Electron capture from Li²⁺ (n = 3) into Al¹²⁺ (n = 10)

An electron in ℝ³ has H = −½Δ − 13/r_A − 3/r_B in atomic units, with A and B fixed R apart. In ξ = (r_A+r_B)/R and η = (r_B−r_A)/R, the level 10mδ of AlLi¹⁵⁺ has axial angular momentum m = 2, no node in ξ and 7 nodes in η, and 11nδ has one more in η (the names are those of the united atom). How close do their energies E come for 20 ≤ R ≤ 30?

Bounds are rounded outwards (lower ones down, upper ones up). Percentages and the tables' bounds on the gap come from the printed numbers.

A's n = 10 parabolic state with n₁ = 0, n₂ = 7 has E ≈ −0.8450 − 3/R − 315/(13R²) − 2250/(13R³), and B's n = 3 state with n₂ = 0 has E ≈ −1/2 − 13/R + 52/R³. To order 1/R these uncertified curves meet at 10/(69/200) = 29.0, and with all their terms at 25.2. Their combinations have 7 + 0 = 7 or 8 nodes in η.

With E = −2p²/R², 2r_Ar_B(H−E) is the sum of X = −∂(ξ²−1)∂ + 4/(ξ²−1) + p²(ξ²−1) − 16Rξ on ξ > 1 and Y = −∂(1−η²)∂ + 4/(1−η²) + p²(1−η²) − 10Rη on |η| < 1. Both levels use X's lowest eigenvalue α, with Y's eighth or ninth β. Those never coincide, so 10mδ and 11nδ can't cross. As α + β grows with p and vanishes at a level, the level is above a trial energy exactly when α + β > 0 there. On Laguerre and Legendre series, X and Y are diagonal plus a sum of squares. Dropping the squares beyond a cut gives exact floors under α and β, and zeroing the coefficients beyond it gives ceilings.
At R = 25.01 and p = 17.865, 10mδ has α ≤ −327.97 and β ≤ 327.94, so α + β ≤ −0.03, and 11nδ has α ≥ −327.98 and β ≥ 328.09, so α + β ≥ 0.11. In Y, 319.2(1−η²) − 250.1η crests at η = −0.39 with the value 368.2, 40.3 above 10mδ's β ≈ 327.9, so the electron has to tunnel from B to A.

At 25.01, cuts at N Laguerre and L Legendre terms give:
N | L | 10mδ | 11nδ | apart by at least | time
2 | 18 | [−1.90, −1.01] | [−1.47, −0.93] | overlap | 20 ms
2 | 20 | [−1.45, −1.01] | [−1.26, −0.97] | overlap | 20 ms
3 | 23 | [−1.054, −1.020] | [−1.022, −1.013] | overlap | 20 ms
3 | 26 | [−1.0226, −1.0204] | [−1.0216, −1.0197] | overlap | 30 ms
4 | 29 | [−1.020685, −1.020662] | [−1.019936, −1.019913] | 0.000726 | 30 ms
5 | 32 | [−1.020665, −1.020664] | [−1.019916, −1.019915] | 0.000748 | 30 ms

From 20 to 30 the two trade places. The last column has each one's probability (uncertified) of being on B's side of the crest in Y's potential.
R | 10mδ | 11nδ | gap ≤ | on B
20 | [−1.154, −1.153] | [−1.096, −1.095] | 0.059 | 0.97, 0.07
24.9 | [−1.0228, −1.0227] | [−1.0214, −1.0213] | 0.0015 | 0.90, 0.10
24.95 | [−1.02172, −1.02171] | [−1.02076, −1.02075] | 0.00097 | 0.79, 0.21
25.01 | [−1.0206649, −1.0206648] | [−1.0199156, −1.0199155] | 0.000750 | 0.45, 0.55
25.05 | [−1.02011, −1.02010] | [−1.01923, −1.01922] | 0.00089 | 0.22, 0.78
25.15 | [−1.0190, −1.0189] | [−1.0173, −1.0172] | 0.0018 | 0.04, 0.96
30 | [−0.981, −0.980] | [−0.934, −0.933] | 0.048 | <0.01, >0.99

A table says nothing between its rows, but the product RE falls as R grows, by the virial theorem. So on a stretch [x, y] the gap is at least (y × 11nδ's floor at y − x × 10mδ's ceiling at x)/y. For instance,
on [28.6, 30], (28.6×0.989 − 30×0.934)/30 ≥ 0.00884;
on [27.6, 28.6], (27.6×0.997 − 28.6×0.955)/28.6 ≥ 0.00713;
on [26.88, 27.6], (26.88×1.002 − 27.6×0.972)/27.6 ≥ 0.00386;
on [25.0105, 25.0184], (25.0105×1.02065 − 25.0184×1.01978)/25.0184 ≥ 0.000547;
on [25.0027, 25.0105], (25.0027×1.02077 − 25.0105×1.01991)/25.0105 ≥ 0.000541;
on [24.9947, 25.0027], (24.9947×1.0209 − 25.0027×1.02004)/25.0027 ≥ 0.000533;
on [20.2, 21.5], (20.2×1.146 − 21.5×1.067)/21.5 ≥ 0.00970;
on [20, 20.2], (20×1.153 − 20.2×1.092)/20.2 ≥ 0.0495.
43 stretches prove a gap of at least 0.000500, 75 stretches (3.2 s) prove 0.000700, and 123 stretches (4.6 s) prove 0.000735. So the least gap is in [0.000735, 0.000750], which fixes it to 2.0%; its top end is 0.15% of Li²⁺'s n = 3 binding energy.

The slopes of the two series differ by 10/R² − 48.5/R³ − 675/R⁴ = 0.0112 at R = 25.0. With that, Landau–Zener theory (no bound) gives even odds of capture in one passage at the radial speed π(0.000750)²/(2 ln 2 × 0.0112) = 0.00011.